Choosing moments to bound the energy of a C₁₂H₁₂ non-Kekulé diradical with one square in the Hubbard model

The molecule is C₁₂H₁₂, with the SMILES [CH2]C([CH2])=CC1=CC(=CC=C)C1=C. Its 12 carbons, numbered in that order, have one π orbital each, and the 12 bonds are 1–2–3, 4–5–…–10, 11–12, 2–4, 5–11 and 7–11. The Hamiltonian is H = −t Σ hᵢⱼ + U Σ nᵢ↑nᵢ↓, where hᵢⱼ = Σσ (c†ᵢσ cⱼσ + h.c.) hops along a bond. Here t = 1 and U = 4, so energies are in units of t.

E₀ is the lowest energy of this finite lattice model with 12 π electrons. Which of 11 families of constraints raise a lower bound on it most cheaply?

Bounds are rounded outwards (lower ones down, upper ones up). Unless stated otherwise, gaps and percentages come from the printed numbers.

The Hückel levels are ±2.396, ±1.787, ±1.448, ±0.725, ±0.668 and 0 (twice), so 12 free electrons leave an open shell, with two in the two orbitals at 0, at a total of −14.05. With the interaction, the best determinant found, with Sᶻ = 1, gives E₀ ≤ −5.434, and a Lanczos vector of spin 1 over 853,776 determinants gives E₀ ≤ −6.500. Their difference, 1.066, serves as the correlation energy.

A ground state makes the matrix ⟨A†B⟩ positive semidefinite for A, B in any list of operators, and has ⟨A†(Σnᵢ − 12)⟩ = 0, so the least ⟨H⟩ under these conditions is a lower bound. The first list has 1, cᵢσ, nᵢ, nᵢ↑nᵢ↓, cᵢ↑cᵢ↓, the spins Sᵢ and their adjoints. Averaging over spin rotations, particle–hole conjugation and the symmetry (1↔3) leaves 265 unknown moments, and the bound is −14.047, which up to rounding is no better than dropping the interaction. No state has the optimal moments found. They make atom 11 empty, single and double with probabilities p₀ = 0.000, p₁ = 1.000 and p₂ = 0.000, for which Cauchy–Schwarz limits √(⟨h₅,₁₁⟩² + ⟨h₇,₁₁⟩² + ⟨h₁₁,₁₂⟩²) to √(8p₁)(√p₀ + √p₂) = 0.00, yet they have √(0.657² + 0.668² + 1.764²) = 2.00.

At atom 2 the equations of motion are
  [c₂↑, H] = −c₁↑ − c₃↑ − c₄↑ + 4n₂↓c₂↑,
  [n₂↓c₂↑, H] = 4n₂↓c₂↑ − (n₂↓c₁↑ − S⁻₂c₁↓ + c†₁↓c₂↑c₂↓) − (n₂↓c₃↑ − S⁻₂c₃↓ + c†₃↓c₂↑c₂↓) − (n₂↓c₄↑ − S⁻₂c₄↓ + c†₄↓c₂↑c₂↓).
They suggest some of these 11 candidates, each taken together with adjoints, spin-rotated images and i ↔ j:
- Hubbard operators: nᵢ↓cᵢ↑ on the 12 atoms
- hops: Σσ c†ᵢσ cⱼσ on the 12 bonds
- singlet pairs: cᵢ↑cⱼ↓ − cᵢ↓cⱼ↑ on the 12 bonds
- spin-dressed electrons: Sᶻᵢcⱼ↑ + S⁻ᵢcⱼ↓ on the 12 bonds
- charge-dressed electrons: nᵢcⱼ↑ on the 12 bonds
- pair-dressed holes: c†ⱼ↓cᵢ↑cᵢ↓ on the 12 bonds
- electron triples: cᵢ↑cᵢ↓cⱼ↑ on the 12 bonds
- spin twists: Sᵢ×Sⱼ on the 12 bonds
- distant spin dressings: Sᶻᵢcₖ↑ + S⁻ᵢcₖ↓ on the 14 pairs i, k two bonds apart
- two-site density matrices: ρ ⪰ 0 on the 12 bonds
- three-site density matrices: ρ ⪰ 0 on the 16 connected triples

Each round tries every candidate left. The table gives the share of the remaining gap that it closes, and in brackets the moments that it adds. Of those that close at least 2% and a third of the round's largest share, the best per added moment is kept. A row ends when its family is kept. We stop after six rounds. Figures for sets whose bounds aren't printed use unrounded values.

candidate | round 1 | round 2 | round 3 | round 4 | round 5 | round 6
Hubbard operators | 84% (81) | 74% (70)
hops | 49% (212) | 29% (212) | 0% (212) | 0% (212) | 0.1% (212) | <0.1% (183)
singlet pairs | 51% (56) | 29% (56) | 0% (56) | 0% (56) | 0.2% (56) | 0% (56)
spin-dressed electrons | 0% (208) | 43% (197) | 56% (297)
charge-dressed electrons | 63% (208) | 40% (197) | 17% (297) | 4% (461) | 6% (461) | 5% (631)
pair-dressed holes | 52% (183) | 23% (183) | 9% (283) | 4% (476) | 5% (476) | 5% (646)
electron triples | 0% (137) | 8% (126) | 0% (126) | 0% (126) | 0% (126) | 0% (126)
spin twists | 0% (56) | 22% (56) | 5% (56) | 21% (56)
distant spin dressings | 0% (248) | 16% (248) | 34% (358) | 50% (578) | 38% (578)
two-site density matrices | 40% (11)
three-site density matrices | 74% (534) | 56% (523) | 27% (498) | 40% (425) | 24% (410) | 4% (381)

round | added | moments | largest block | seconds for the kept set | E₀ ≥ | gap/correlation energy
1 | two-site density matrices | 276 | 12 | 0.4 | −11.065 | 428%
2 | Hubbard operators | 346 | 22 | 0.4 | −7.682 | 111%
3 | spin-dressed electrons | 643 | 44 | 0.7 | −7.017 | 48%
4 | spin twists | 699 | 44 | 0.8 | −6.907 | 38%
5 | distant spin dressings | 1277 | 69 | 2.5 | −6.754 | 24%
6 | three-site density matrices | 1658 | 69 | 7.1 | −6.743 | 23%

The spin-dressed electrons work together with the two-site density matrices: they raise the bound by under 0.001 in round 1, but by 1.947 in round 2. Once the Hubbard operators are in, the gain from three-site density matrices falls from 2.575 to 0.323. Leaving one family out of the final set multiplies its gap by 1.00 (two-site density matrices), 3.4 (Hubbard operators), 2.4 (spin-dressed electrons), 1.02 (spin twists), 1.28 (distant spin dressings) and 1.05 (three-site density matrices).

Here are some uncertified moments of the optima found, beside the symmetry-averaged trial state's. Some spin correlations are left out.

moment | round 1 | round 2 | round 6 | trial state
⟨n₁↑n₁↓⟩ | 0.045 | 0.044 | 0.054 | 0.055
⟨n₂↑n₂↓⟩ | 0.046 | 0.121 | 0.121 | 0.121
⟨n₄↑n₄↓⟩ | 0.046 | 0.078 | 0.093 | 0.093
⟨n₅↑n₅↓⟩ | 0.046 | 0.101 | 0.115 | 0.117
⟨n₆↑n₆↓⟩ | 0.030 | 0.070 | 0.087 | 0.090
⟨n₇↑n₇↓⟩ | 0.044 | 0.100 | 0.114 | 0.116
⟨n₈↑n₈↓⟩ | 0.064 | 0.084 | 0.096 | 0.095
⟨h₁₂⟩ | 1.145 | 1.032 | 0.939 | 0.961
⟨h₂₄⟩ | 1.141 | 0.867 | 0.821 | 0.746
⟨h₄₅⟩ | 1.154 | 1.024 | 1.062 | 1.032
⟨h₅₆⟩ | 0.883 | 0.875 | 0.862 | 0.849
⟨h₅,₁₁⟩ | 1.029 | 0.704 | 0.607 | 0.577
⟨h₆₇⟩ | 0.935 | 0.886 | 0.872 | 0.843
⟨h₇₈⟩ | 1.114 | 0.990 | 1.047 | 1.024
⟨S₁·S₂⟩ | – | – | −0.315 | −0.329
⟨S₂·S₄⟩ | – | – | −0.215 | −0.189
⟨S₄·S₅⟩ | – | – | −0.349 | −0.346
⟨S₅·S₆⟩ | – | – | −0.264 | −0.263
⟨S₅·S₁₁⟩ | – | – | −0.118 | −0.115
⟨S₆·S₇⟩ | – | – | −0.267 | −0.259

With the multipliers checked in interval arithmetic, the families kept give −6.743 ≤ E₀ ≤ −6.500. For other values of U, here is the bracket with the first list and Hubbard operators, and the share of it that one more family closes.

U | 1 | 2 | 8 | 16
E₀ ≤ | −11.487 | −9.400 | −3.759 | −1.972
E₀ ≥ | −11.825 | −10.099 | −5.016 | −2.837
hops | 0% | 0% | 0% | 0%
singlet pairs | 0% | 0% | 0% | 0%
spin-dressed electrons | 59% | 58% | 57% | 60%
charge-dressed electrons | 13% | 15% | 18% | 16%
pair-dressed holes | 9% | 8% | 5% | 2%
electron triples | 0% | 0% | 0% | 0%
spin twists | 0% | 0% | 0% | 0%
distant spin dressings | 52% | 43% | 24% | 13%
two-site density matrices | 0% | 0% | 0% | 0%
three-site density matrices | 23% | 24% | 34% | 40%